The transverse-field Ising model on a polyhedron of 10 triangles and 1 quadrilateral, at Γ = 1

With Pauli matrices on 8 sites, H = C − Γ Σ Xᵢ and C = Σ J ZᵢZⱼ over 17 bonds:
J = 2 on 1–2, 2–7, 3–4, 4–8, 5–7, 7–8
J = 1 on 1–3, 1–4, 2–3, 2–8, 3–5, 3–7, 5–8, 6–7
J = −1 on 4–5, 5–6, 6–8
Bound the lowest energy E₀.

Bounds are rounded outwards (lower ones down, upper ones up), and the values g(b) are rounded down before they are summed. Errors come from the printed bounds.

C is least, −13, in 2 configurations, such as {2,4,5,6} down, which frustrates 1–3, 3–7, 6–8, 7–8. So −13 − 8×1 = −21 ≤ E₀ ≤ −13. Give each site half of its bonds' energy, of size at most ½Σ|J|. Xᵢ anticommutes with that, so E₀ ≥ −√(1² + 1.5²) − √(1² + 2²) − 4×√(1² + 3²) − √(1² + 3.5²) − √(1² + 4²) ≥ −24.452. That ignores frustration. Sharing out only 0.25C, and bounding the rest by C's minimum, E₀ ≥ −0.75×13 − √(1² + 0.375²) − √(1² + 0.5²) − 4×√(1² + 0.75²) − √(1² + 0.875²) − √(1² + 1²) ≥ −19.680.

No off-diagonal element is positive, so E₀ ≥ min Hψ/ψ over configurations, for any ψ > 0 (Barta). Take ψ = r^(C/2) with r = 0.753. If flipping site i raises C by 2bᵢ, then Hψ/ψ = Σ g(bᵢ) with g(b) = −b/2 − 0.753ᵇ, which is at least −4.104 at b = 8, −3.638 at 7, −3.183 at 6, −2.743 at 5, −2.322 at 4, −1.927 at 3, −1.568 at 2, −1.253 at 1, −1 at 0, −0.829 at −1, −0.764 at −2, −0.843 at −3, −1.111 at −4, −1.631 at −5, −2.486 at −6, −3.786 at −7, −5.675 at −8. The worst configuration at each value of C:
C | configurations | down spins of the worst | Hψ/ψ
−13 | 2 | {2,4,5,6} | 3g(6) + 3g(2) + 2g(1) ≥ −16.759
−11 | 12 | {2,4,5} | 2g(6) + g(4) + g(3) + 2g(2) + g(0) + g(−1) ≥ −15.58
−9 | 8 | {2,4,5,6,7} | g(6) + g(5) + g(4) + 3g(2) + g(−1) + g(−2) ≥ −14.545
−7 | 24 | {1,2,4,5,7} | g(7) + g(6) + g(4) + g(1) + 2g(0) + 2g(−2) ≥ −13.924
−5 | 14 | {1,2,4,5,6,7} | g(6) + g(5) + g(4) + g(2) + g(−1) + 3g(−2) ≥ −12.937
−3 | 26 | {2,4} | g(6) + g(4) + g(2) + 2g(1) + g(0) + 2g(−4) ≥ −12.801
−1 | 48 | {4,5,6} | 2g(6) + g(1) + g(0) + g(−1) + 2g(−2) + g(−6) ≥ −13.462
1 | 34 | {4,5} | g(6) + g(4) + g(1) + g(0) + g(−1) + g(−2) + g(−4) + g(−6) ≥ −12.948
3 | 24 | {1,3,6} | g(4) + 2g(2) + g(0) + g(−1) + g(−2) + g(−4) + g(−7) ≥ −12.948
5 | 24 | {1,4} | 2g(2) + g(1) + g(0) + g(−1) + g(−2) + g(−4) + g(−8) ≥ −13.768
7 | 24 | {3,6} | g(6) + g(0) + g(−1) + 2g(−2) + 2g(−4) + g(−7) ≥ −12.548
9 | 4 | {4} | g(4) + g(1) + g(−1) + 2g(−2) + g(−4) + g(−6) + g(−8) ≥ −15.204
11 | 6 | {1,6} | g(4) + g(−1) + 2g(−2) + 2g(−4) + g(−6) + g(−7) ≥ −13.173
13 | 2 | {5} | g(2) + g(−1) + g(−3) + 3g(−4) + 2g(−6) ≥ −11.545
17 | 2 | {} | g(1) + g(−2) + 2g(−4) + g(−5) + 2g(−6) + g(−8) ≥ −16.517
19 | 2 | {6} | g(−1) + 3g(−4) + 3g(−6) + g(−7) ≥ −15.406
So Barta's bound is E₀ ≥ −16.759.

The eigenvector certifies −14.89053 ≤ E₀ ≤ −14.89052. It has mean X ≈ 0.46, and weight ≈ 0.52 on the 2 minima of C. Optimized Barta and Rayleigh bounds, with sizes counted after symmetry, and errors from that upper end relative to the 1.89052 that it gains below −13:
  log ψ ∝ C (1 parameter): −16.745 (98.1%) and −14.442 (24%)
  a weight per bond (17 parameters): −15.340 (24%) and −14.772 (6.3%)
  + ZᵢZⱼ at distance 2 (27 parameters): −15.082 (10%) and −14.855 (1.9%)
  + all ZᵢZⱼ (28 parameters): −15.065 (9.2%) and −14.855 (1.9%)
  + any function of each bᵢ (54 parameters, 0.1 s): −14.926 (1.9%) and −14.8851 (0.29%)
Minimizing ⟨H⟩ subject only to ⟨O†O⟩ ≥ 0 needs no enumeration. It gives −16.149 (67%; 92 moments) with O spanned by 1 and single Paulis, −15.569 (36%; 253 moments) with bond ZZ too and −14.8995 (0.48%; 1716 moments, 1 s) with all bond strings.

The two simple lower bounds at other fields, each retuned, with wC shared out among the sites and the rest bounded by C's minimum:
Γ | w | anticommutation ≥ | r | Barta ≥ | E₀ ≤
0.25 | 0.05 | −14.68 | 0.61 | −13.63 | −13.12
3 | 0.7 | −33.02 | 0.8704 | −28.96 | −26.76
10 | 1 | −83.44 | 0.9532 | −81.83 | −80.85